Sums of squares for the gap of a 5-state chain with a matrix-product ground state

On an infinite chain with the states |0⟩, |1⟩, |2⟩, |3⟩, |4⟩, Ω has amplitudes ⋯A(s₁)A(s₂)⋯, where
A(0) = [[0,1,−1], [−1,0,0], [−1,0,0]]
A(1) = [[0,1,−1], [1,0,0], [1,0,0]]
A(2) = [[0,1,1], [1,0,0], [−1,0,0]]
A(3) = [[0,1,1], [−1,0,0], [1,0,0]]
A(4) = [[1,0,0], [0,−1,−1], [0,−1,−1]]
In H = Σhᵢ, each h projects 2 adjacent sites on the kernel of their density matrix in Ω. Bound the bulk gap Δ.

All bounds are rounded outwards (lower ones down, upper ones up). The percentage width comes from the printed bounds, as does the percentage after “at least”, which is rounded down.

The entries of A(s₁)A(s₂) give the 2-site states that occur in Ω:
(1,1): 2|02⟩ − 2|03⟩ + 2|12⟩ − 2|13⟩ − 2|20⟩ + 2|21⟩ − 2|30⟩ + 2|31⟩ + |44⟩
(1,2): −2|24⟩ − 2|34⟩ + |40⟩ + |41⟩ + |42⟩ + |43⟩
(1,3): −2|24⟩ − 2|34⟩ − |40⟩ − |41⟩ + |42⟩ + |43⟩
(2,1): −|04⟩ + |14⟩ + |24⟩ − |34⟩ + 2|40⟩ − 2|41⟩
(2,2): −|00⟩ − |01⟩ − |02⟩ − |03⟩ + |10⟩ + |11⟩ + |12⟩ + |13⟩ + |20⟩ + |21⟩ + |22⟩ + |23⟩ − |30⟩ − |31⟩ − |32⟩ − |33⟩ + 2|44⟩
(2,3): |00⟩ + |01⟩ − |02⟩ − |03⟩ − |10⟩ − |11⟩ + |12⟩ + |13⟩ − |20⟩ − |21⟩ + |22⟩ + |23⟩ + |30⟩ + |31⟩ − |32⟩ − |33⟩ + 2|44⟩
(3,1): −|04⟩ + |14⟩ − |24⟩ + |34⟩ + 2|40⟩ − 2|41⟩
(3,2): −|00⟩ − |01⟩ − |02⟩ − |03⟩ + |10⟩ + |11⟩ + |12⟩ + |13⟩ − |20⟩ − |21⟩ − |22⟩ − |23⟩ + |30⟩ + |31⟩ + |32⟩ + |33⟩ + 2|44⟩
(3,3): |00⟩ + |01⟩ − |02⟩ − |03⟩ − |10⟩ − |11⟩ + |12⟩ + |13⟩ + |20⟩ + |21⟩ − |22⟩ − |23⟩ − |30⟩ − |31⟩ + |32⟩ + |33⟩ + 2|44⟩
They span 9 of 25 dimensions. Products of length 2 span all 3×3 matrices and 3 sites have exactly 9 zero-energy states. So on any longer stretch those differ only by their end indices, and Ω is the infinite chain's only one. The range of h, split into the parts P that it does not mix, is the orthogonal complement, spanned by these orthogonal vectors (squared norms in brackets):
P₁: φ₁ = |00⟩ − |01⟩ (2); φ₂ = |10⟩ − |11⟩ (2); φ₃ = |00⟩ + |01⟩ + |10⟩ + |11⟩ (4)
P₂: φ₄ = |02⟩ + |13⟩ (2); φ₅ = |03⟩ + |12⟩ (2); φ₆ = |20⟩ + |31⟩ (2); φ₇ = |21⟩ + |30⟩ (2); φ₈ = |02⟩ − |03⟩ + |12⟩ − |13⟩ + |20⟩ − |21⟩ + |30⟩ − |31⟩ (8); φ₉ = 7|02⟩ + 9|03⟩ − 9|12⟩ − 7|13⟩ + |20⟩ − |21⟩ + |30⟩ − |31⟩ + 16|44⟩ (520)
P₃: φ₁₀ = |04⟩ + |14⟩ (2); φ₁₁ = 2|04⟩ − 2|14⟩ + |40⟩ − |41⟩ (10)
P₄: φ₁₂ = |22⟩ − |23⟩ (2); φ₁₃ = |32⟩ − |33⟩ (2); φ₁₄ = |22⟩ + |23⟩ + |32⟩ + |33⟩ (4)
P₅: φ₁₅ = |42⟩ − |43⟩ (2); φ₁₆ = |24⟩ + |34⟩ + 2|42⟩ + 2|43⟩ (10)

The transfer map E(X) = ΣA(s)XA(s)ᵀ is [[1,4,0,0,4], [4,1,1,1,1], [0,1,1,1,1], [0,1,1,1,1], [4,1,1,1,1]] on X₁₁,X₂₂,X₂₃,X₃₂,X₃₃ and [[−1,−1], [−1,−1]] on X₁₂,X₁₃ (likewise transposed). From (x + 2)²x⁴(x³ − 5x² − 28x + 64) = 0 its top eigenvalue is λ = 7.580, with left eigenvector L = [[1,0,0], [0,0.8225,0.2948], [0,0.2948,0.8225]] and right R = [[1,0,0], [0,0.8225,0.2948], [0,0.2948,0.8225]]. The next in modulus is −4.47, so the correlation length is 1.89.

Upper bound. Superpose, with phases zˣ = e^(ikx), the states in which site x has B in place of A, where B(0) = 3e₁₁, B(1) = −3e₁₁, B(2) = 0, B(3) = 0, B(4) = 4e₁₂ + 4e₁₃ in matrix units eᵢⱼ. A term of H feels only the copies with B under it, and each φ with N ≠ 0 contributes (from unrounded λ, L and R, here and below):
φ | N = ⟨φ|BA + zAB⟩ | tr(N†LNR)/‖φ‖²
φ₁ | −6ze₂₁ − 6ze₃₁ | 40.223
φ₂ | 6ze₂₁ + 6ze₃₁ | 40.223
φ₆ | 6ze₂₁ − 6ze₃₁ | 18.997
φ₇ | −6ze₂₁ + 6ze₃₁ | 18.997
φ₉ | (−32+64z)e₁₂ + (−32+64z)e₁₃ | 22.002 − 17.602 cos k
φ₁₁ | (−4+6z)e₁₁ − 16ze₂₂ − 16ze₂₃ − 16ze₃₂ − 16ze₃₃ | 133.03 − 4.8000 cos k
The sum 273.5 − 22.40 cos k, over λ²tr(LR) = 145.2, is the energy per site: 2.038 at k = π. Copies 0,1,2,3 sites apart overlap by 2.81, −0.823, 0.217, −0.0573, and the Fourier sum of all overlaps is the squared norm per site, 5.043. So Δ ≤ 0.405. The single mode Σₓe^(ikx)(Oₓ − ⟨O⟩)Ω with O = |0⟩⟨1| and k = π gives 0.624. Optimizing B on 1, 2, 3 sites (36, 180, 900 parameters, 8 s) gives Δ ≤ 0.110, 0.104, 0.103 at k = π.

Lower bounds. Let εₘ be the least nonzero level of m consecutive terms with open ends. Terms more than 1 apart commute, so their products are ≥ 0, and ‖h‖ ≤ 1. Squaring the block and adding its translates, as Knabe did, then gives Δ ≥ (mεₘ − 1)/(m − 1), which no length below makes positive. More flexibly, a semidefinite program makes Σᵢⱼhᵢhⱼ/(m − |i − j|) − γΣhᵢ/m + Y⊗1 − 1⊗Y ≥ 0 on the block, where Y acts on the excited states of m − 1 terms, within each class of strings that they connect. Over all translates Y cancels and only distant products are missing, so H² ≥ γH and Δ ≥ γ.
m | largest matrix | εₘ ≥ | unknowns in Y | γ | seconds
2 | 30 | 0.1055 | 39 | fails (≈ −0.14) | 0.05
3 | 145 | 0.1055 | 1269 | 0.0702 | 2

What mattered at m = 3. Each version of that inequality is limited by a worst block state (uncertified), whose products at distance 0, 1, … add up to about the best γ, in units of its energy. With Y = 0 it has 25, 50, 25% of its energy on successive terms (averaged over degenerate states), whereas Y forces equal shares.
version | % of its energy in the leading parts of h | products by distance | γ
Y = 0 | P₂: 50, P₃: 25, P₅: 25 | 1.000, −1.342, ≈0 | none
no products beyond distance 1 | P₂: 90, P₁: 3, P₄: 3, P₃: 2, the rest: 2 | 1.000, −1.098 | none
full | P₂: 74.0, P₃: 12.6, P₅: 12.6, the rest: 0.8 | 1.0000, −0.9571, 0.0274 | 0.0702
The best trial state puts <1, 78, 11, <1, 11% of its energy in P₁, P₂, P₃, P₄, P₅.

So 0.0702 ≤ Δ ≤ 0.103, a width of 32% of the upper bound. The level ε₃ exceeds Δ by at least 2.4%. A ring of 6 sites has gap 0.106 (uncertified), but these bounds are for the infinite chain.